One electron in H₄³⁺, with neighbouring nuclei 0.5 bohr apart

Nuclei of charges 1, 1, 1 and 1 are fixed in order round a rhombus of side 0.5 bohr, starting at a 120° corner. In atomic units and in the continuum, an electron has h = −∇²/2 − Σ Zₖ/rₖ. Bound its lowest level E.

Final and intermediate bounds are rounded outwards (lower ones down, upper ones up), with their coefficients and those of P rounded in the safe direction and distances between nuclei down. Gaps come from the printed bounds.

1. The united atom. With kinetic shares 1/4, 1/4, 1/4, 1/4, h is an average of atoms of charge 4, so E ≥ −4²/2 = −8.

2. One function on each nucleus. With K = (κ² − ∇²)/2, each 1/rₖ is K/κ on e^(−κrₖ) and at most K/(2κ) on its K-orthogonal complement (Coulomb Sturmians). In K's inner product their normalized overlap is S = (1 + κd)e^(−κd) at distance d. So h's nth level is at least −κ²/2 if Σ Zₖ + λₙ ≤ 2κ, where λₙ is the nth largest eigenvalue of SₖₗZₗ.
At κ = 3.22, S is at most 0.5218 (d = 0.5) and 0.2331 (d = 0.5√3), and λ₁ is at most the largest row sum with the weights 1, 0.87, 1, 0.87:
nuclei 1 and 3: 1 + 2.74·0.5218 ≤ 2.430
nuclei 2 and 4: 1 + (2·0.5218 + 0.87·0.2331)/0.87 ≤ 2.433
As 4 + 2.433 ≤ 2·3.22, E ≥ −3.22²/2 ≥ −5.185.

3. Sharing between pairs of nuclei. Take a charge 1 from each end of 1–3 and a charge 1 from each end of 2–4, and share the kinetic energy in proportion to charge. That makes h an average of diatomics h′ with charges 2 and 2. Rounding a length down only lowers the lowest level of h′ (Lieb and Simon). Let R be a diatomic's length, and r₁ and r₂ the distances to its ends. Put ξ = (r₁ + r₂)/R, η = (r₂ − r₁)/R, x = η² and ψ = (ξ + c)^σ·e^(−pξ)P(x), with σ = 4R/(2p) − 1. Then h′ψ/ψ + 2p²/R² = (GP/P − f)/(2r₁r₂), where y = 1/(ξ + c),
f = σ[2pc + σ + 1 − 2(p(c² − 1) + cσ)y + (σ − 1)(c² − 1)y²] and GP = (1 − x)(p²P − 2P′ − 4xP″) + 4xP′.
By Barta's inequality, P > 0 and GP ≥ P·max f prove that h′ is at least −2p²/R². P comes from the power series, and a polynomial is nonnegative on [0, 1] if its coefficients' running sums are.
R = 0.5, p = 0.86: σ = 2/1.72 − 1 ≈ 0.16279, and c = 0.9 gives f ≤ 0.442 + 0.006y + 0.026y² ≤ 0.453 for 0 < y ≤ 1/1.9. P = 1 + 0.14x has GP − 0.453P = 0.0066 + 0.140524x − 0.103544x², with running sums 0.0066, 0.147124, 0.04358. So h′ ≥ −2·0.86²/0.5² ≥ −5.917.
R = 0.866, p = 1.33: σ = 3.464/2.66 − 1 ≈ 0.30226, and c = 0.9 gives f ≤ 1.118 − 0.011y + 0.041y² ≤ 1.124 for 0 < y ≤ 1/1.9. P = 1 + 0.32x + 0.03x² has GP − 1.124P = 0.0049 − 0.002532x + 0.053299x² − 0.053067x³, with running sums 0.0049, 0.002368, 0.055667, 0.0026. So h′ ≥ −2·1.33²/0.866² ≥ −4.718.
Hence E ≥ −(1/2)·5.917 − (1/2)·4.718 ≥ −5.318.

4. A trial state. Put (1 + s)e^(−s) at the centre of charge, with s = 3.5r. Its kinetic energy is (3/14)·3.5², and its potential is 3.5·v(s), with v = 1/s − (1/s + 19/14 + 5s/7 + s²/7)e^(−2s).
Charge 2 at distance 0.25: s = 0.875 and v ≥ 0.58080.
Charge 2 at distance 0.5√(3/4): s ≤ 1.5156 and v ≥ 0.49439.
So E ≤ (3/14)·3.5² − 3.5·(2·0.58080 + 2·0.49439) ≤ −4.901.

Result: −5.185 ≤ E ≤ −4.901. Relative to the trial state's total binding, 4.901, the gaps are 63.2% (united atom), 5.8% (Sturmians) and 8.5% (pairs of nuclei). A Gaussian basis gives −4.976 (uncertified), 0.209 above the lower bound and 0.075 below the upper. The nuclei repel by 5/0.5 + 1/(0.5√3) ≥ 11.154, so the total is at least 5.969, above the −1/2 of separated nuclei.

Second case. Nuclei of charges 1, 1, 1 and 1 are fixed in order round a rhombus of side 0.8 bohr, starting at a 120° corner.

1. The united atom. As in the last case.

2. One function on each nucleus.
At κ = 2.94, S is at most 0.3191 (d = 0.8) and 0.0864 (d = 0.8√3), and λ₁ is at most the largest row sum with the weights 1, 0.83, 1, 0.83:
nuclei 1 and 3: 1 + 2.66·0.3191 ≤ 1.849
nuclei 2 and 4: 1 + (2·0.3191 + 0.83·0.0864)/0.83 ≤ 1.856
As 4 + 1.856 ≤ 2·2.94, E ≥ −2.94²/2 ≥ −4.322.

3. Sharing between pairs of nuclei. Take a charge 1 from each end of 1–3 and a charge 1 from each end of 2–4, and share the kinetic energy in proportion to charge. That makes h an average of diatomics h′ with charges 2 and 2. Rounding a length down only lowers the lowest level of h′ (Lieb and Simon).
R = 0.8, p = 1.25: σ = 3.2/2.5 − 1 = 0.28, and c = 0.9 gives f ≤ 0.989 − 0.008y + 0.039y² ≤ 0.996 for 0 < y ≤ 1/1.9. P = 1 + 0.283x + 0.024x² has GP − 0.996P = 0.0005 + 0.0078195x + 0.0514085x² − 0.0375x³, with running sums 0.0005, 0.0083195, 0.059728, 0.022228. So h′ ≥ −2·1.25²/0.8² ≥ −4.883.
R = 1.38, p = 1.91: σ = 5.52/3.82 − 1 ≈ 0.44503, and c = 0.9 gives f ≤ 2.174 − 0.033y + 0.047y² ≤ 2.174 for 0 < y ≤ 1/1.9. P = 1 + 0.73x + 0.15x² has GP − 2.174P = 0.0141 + 0.007993x + 0.558002x² − 0.547215x³, with running sums 0.0141, 0.022093, 0.580095, 0.03288. So h′ ≥ −2·1.91²/1.38² ≥ −3.832.
Hence E ≥ −(1/2)·4.883 − (1/2)·3.832 ≥ −4.358.

4. A trial state. Put (3 + 3s + s²)e^(−s) at the centre of charge, with s = 3.5r. Its kinetic energy is (3/22)·3.5², and its potential is 3.5·v(s), with v = 1/s − (1/s + 148/99 + 98s/99 + 4s²/11 + 2s³/27 + 2s⁴/297)e^(−2s).
Charge 2 at distance 0.4: s = 1.4 and v ≥ 0.43839.
Charge 2 at distance 0.8√(3/4): s ≤ 2.4249 and v ≥ 0.35182.
So E ≤ (3/22)·3.5² − 3.5·(2·0.43839 + 2·0.35182) ≤ −3.861.

Result: −4.322 ≤ E ≤ −3.861. Relative to the trial state's total binding, 3.861, the gaps are 107% (united atom), 11.9% (Sturmians) and 12.9% (pairs of nuclei). A Gaussian basis gives −3.944 (uncertified). The nuclei repel by 5/0.8 + 1/(0.8√3) ≥ 6.971, so the total is at least 2.649, above the −1/2 of separated nuclei.

Third case. Nuclei of charges 1, 1, 1 and 1 are fixed in order round a rhombus of side 1.2 bohr, starting at a 120° corner.

1. The united atom. As in the last case.

2. One function on each nucleus.
At κ = 2.72, S is at most 0.1631 (d = 1.2) and 0.0234 (d = 1.2√3), and λ₁ is at most the largest row sum with the weights 1, 0.81, 1, 0.81:
nuclei 1 and 3: 1 + 2.62·0.1631 ≤ 1.428
nuclei 2 and 4: 1 + (2·0.1631 + 0.81·0.0234)/0.81 ≤ 1.427
As 4 + 1.428 ≤ 2·2.72, E ≥ −2.72²/2 ≥ −3.700.

3. Sharing between pairs of nuclei. Take a charge 1 from each end of 1–3 and a charge 1 from each end of 2–4, and share the kinetic energy in proportion to charge. That makes h an average of diatomics h′ with charges 2 and 2. Rounding a length down only lowers the lowest level of h′ (Lieb and Simon).
R = 1.2, p = 1.72: σ = 4.8/3.44 − 1 ≈ 0.39535, and c = 0.9 gives f ≤ 1.776 − 0.022y + 0.046y² ≤ 1.778 for 0 < y ≤ 1/1.9. P = 1 + 0.59x + 0.1x² has GP − 1.778P = 0.0004 + 0.078036x + 0.372584x² − 0.29584x³, with running sums 0.0004, 0.078436, 0.45102, 0.15518. So h′ ≥ −2·1.72²/1.2² ≥ −4.109.
R = 2.07, p = 2.6: σ = 8.28/5.2 − 1 ≈ 0.59231, and c = 0.897 gives f ≤ 3.706 − 0.027y + 0.048y² ≤ 3.706 for 0 < y ≤ 1/1.897. P = 1 + 1.52x + 0.58x² + 0.1x³ has GP − 3.706P = 0.014 + 0.04208x + 0.09612x² + 0.5846x³ − 0.676x⁴, with running sums 0.014, 0.05608, 0.1522, 0.7368, 0.0608. So h′ ≥ −2·2.6²/2.07² ≥ −3.156.
Hence E ≥ −(1/2)·4.109 − (1/2)·3.156 ≥ −3.633.

4. A trial state. Put (3 + 3s + s²)e^(−s) at the centre of charge, with s = 2.8r. Its kinetic energy is (3/22)·2.8², and its potential is 2.8·v(s), with v = 1/s − (1/s + 148/99 + 98s/99 + 4s²/11 + 2s³/27 + 2s⁴/297)e^(−2s).
Charge 2 at distance 0.6: s = 1.68 and v ≥ 0.41515.
Charge 2 at distance 1.2√(3/4): s ≤ 2.9099 and v ≥ 0.31365.
So E ≤ (3/22)·2.8² − 2.8·(2·0.41515 + 2·0.31365) ≤ −3.012.

Result: −3.633 ≤ E ≤ −3.012. Relative to the trial state's total binding, 3.012, the gaps are 166% (united atom), 22.8% (Sturmians) and 20.6% (pairs of nuclei). A Gaussian basis gives −3.108 (uncertified). The nuclei repel by 5/1.2 + 1/(1.2√3) ≥ 4.647, so the total is at least 1.014, above the −1/2 of separated nuclei.